Choosing moments to bound the energy of a C₂₃H₁₇ radical with four hexagons in the Hubbard model

The molecule is C₂₃H₁₇, with the SMILES c1ccc([C](c2ccccc2)c2cccc3ccccc23)cc1. Its 23 carbons, numbered in that order, have one π orbital each, and the 26 bonds are 1–2–…–11, 12–13–…–21, 22–23, 1–23, 4–22, 5–12, 6–11, 12–21 and 16–21. The Hamiltonian is H = −t Σ hᵢⱼ + U Σ nᵢ↑nᵢ↓, where hᵢⱼ = Σσ (c†ᵢσ cⱼσ + h.c.) hops along a bond. Here t = 1 and U = 4, so energies are in units of t.

E₀ is the lowest energy of this finite lattice model with 23 π electrons. Which of 10 families of constraints raise a lower bound on it most?

Bounds are rounded outwards (lower ones down, upper ones up), and in the table of candidates, shares between 1.5% and 2% are rounded down. Unless stated otherwise, gaps and percentages come from the printed numbers.

The Hückel levels are ±2.463, ±2.199, ±2, ±1.695, ±1.502, ±1.223, ±1 (four times), ±0.686 and 0, so 23 free electrons leave an open shell, with one in the orbital at 0, at a total of −31.54. With the interaction, the best determinant found gives E₀ ≤ −12.043, and a matrix-product state of bond dimension 200 gives E₀ ≤ −14.692. Their difference, 2.649, serves as the correlation energy.

A ground state chosen with total Sᶻ = ½ makes the matrix ⟨A†B⟩ positive semidefinite for A, B in any list of operators, and has ⟨A†(Σnᵢ − 23)⟩ = ⟨A†(Sᶻ − ½)⟩ = 0, so the least ⟨H⟩ under these conditions is a lower bound. The first list has 1, cᵢσ, nᵢ, nᵢ↑nᵢ↓, cᵢ↑cᵢ↓, the spins Sᵢ and their adjoints. Averaging over particle–hole conjugation and the eight permutations of the atoms that preserve H leaves 968 unknown moments, and the bound is −31.538, which up to rounding is no better than dropping the interaction. No state has the optimal moments found. They make atom 2 empty, single and double with probabilities p₀ = 0.000, p₁ = 1.000 and p₂ = 0.000, for which Cauchy–Schwarz limits √(⟨h₁₂⟩² + ⟨h₂₃⟩²) to √(8p₁)(√p₀ + √p₂) = 0.00, yet they have √(1.300² + 1.376²) = 1.89.

At atom 4 the equations of motion are
  [c₄↑, H] = −c₃↑ − c₅↑ − c₂₂↑ + 4n₄↓c₄↑,
  [n₄↓c₄↑, H] = 4n₄↓c₄↑ − (n₄↓c₃↑ − S⁻₄c₃↓ + c†₃↓c₄↑c₄↓) − (n₄↓c₅↑ − S⁻₄c₅↓ + c†₅↓c₄↑c₄↓) − (n₄↓c₂₂↑ − S⁻₄c₂₂↓ + c†₂₂↓c₄↑c₄↓).
They suggest some of these 10 candidates, each taken together with adjoints, spin-rotated images and i ↔ j:
- Hubbard operators: nᵢ↓cᵢ↑ on the 23 atoms
- bond hops: c†ᵢσ cⱼσ′ on the 26 bonds
- bond pairs: cᵢσ cⱼσ′ on the 26 bonds
- spin-dressed electrons: Sᶻᵢcⱼ↑ + S⁻ᵢcⱼ↓ on the 26 bonds
- charge-dressed electrons: nᵢcⱼ↑ on the 26 bonds
- pair-dressed holes: c†ⱼ↓cᵢ↑cᵢ↓ on the 26 bonds
- spin-3/2 operators: S⁺ᵢcⱼ↓ on the 26 bonds
- distant pair dressings: c†ₖ↓cᵢ↑cᵢ↓ on the 35 pairs i, k two bonds apart
- three-site density matrices: ρ ⪰ 0 on the 35 connected triples
- stationarity conditions: ⟨[H, A†B]⟩ = 0, true of any eigenstate, for A and B of the form cᵢ↑ or nᵢ↓cᵢ↑

Each round tries every candidate left. The table gives the share of the remaining gap that it closes, and the best is kept. A row ends when its family is kept, and too large means over 3500 moments. Nothing tried in round 3 reaches 2%, so we stop there. Figures for sets whose bounds aren't printed use unrounded values.

candidate | round 1 | round 2 | round 3
Hubbard operators | 87%
bond hops | 81% | 0% | too large
bond pairs | 49% | 0% | 0%
spin-dressed electrons | 0% | 48%
charge-dressed electrons | 60% | 19% | too large
pair-dressed holes | 47% | 5% | too large
spin-3/2 operators | 0% | 0.4% | too large
distant pair dressings | 1% | 1.6% | too large
three-site density matrices | 72% | 13% | too large
stationarity conditions | 0% | 0.1% | 0.2%

round | added | moments | largest block | seconds for the kept set | E₀ ≥ | gap/correlation energy
1 | Hubbard operators | 1316 | 30 | 1.8 | −16.947 | 85%
2 | spin-dressed electrons | 2796 | 62 | 14 | −15.875 | 45%

The spin-dressed electrons work together with the Hubbard operators: they raise the bound by under 0.001 in round 1, but by 1.072 in round 2. Once the Hubbard operators are in, the gain from bond hops falls from 13.640 to under 0.001.

Here are some uncertified moments of the optima found, beside the symmetry-averaged trial state's. Spin correlations are left out where the energy needn't fix them yet.

moment | round 1 | round 2 | trial state
⟨n₁↑n₁↓⟩ | 0.093 | 0.100 | 0.109
⟨n₂↑n₂↓⟩ | 0.095 | 0.102 | 0.110
⟨n₃↑n₃↓⟩ | 0.089 | 0.098 | 0.108
⟨n₄↑n₄↓⟩ | 0.113 | 0.119 | 0.129
⟨n₅↑n₅↓⟩ | 0.097 | 0.109 | 0.114
⟨n₁₂↑n₁₂↓⟩ | 0.108 | 0.117 | 0.130
⟨n₁₃↑n₁₃↓⟩ | 0.088 | 0.097 | 0.108
⟨h₁₂⟩ | 1.054 | 1.036 | 1.032
⟨h₂₃⟩ | 1.081 | 1.077 | 1.063
⟨h₃₄⟩ | 0.960 | 0.946 | 0.940
⟨h₄₅⟩ | 0.837 | 0.809 | 0.744
⟨h₅,₁₂⟩ | 0.861 | 0.855 | 0.800
⟨h₁₂,₁₃⟩ | 0.969 | 0.964 | 1.005
⟨h₁₂,₂₁⟩ | 0.856 | 0.827 | 0.806
⟨S₁·S₂⟩ | – | −0.367 | −0.319
⟨S₂·S₃⟩ | – | −0.389 | −0.339
⟨S₃·S₄⟩ | – | −0.314 | −0.262
⟨S₄·S₅⟩ | – | −0.253 | −0.168
⟨S₅·S₁₂⟩ | – | −0.276 | −0.195
⟨S₁₂·S₁₃⟩ | – | −0.328 | −0.294

With the multipliers checked in interval arithmetic, the families kept give −15.875 ≤ E₀ ≤ −14.692.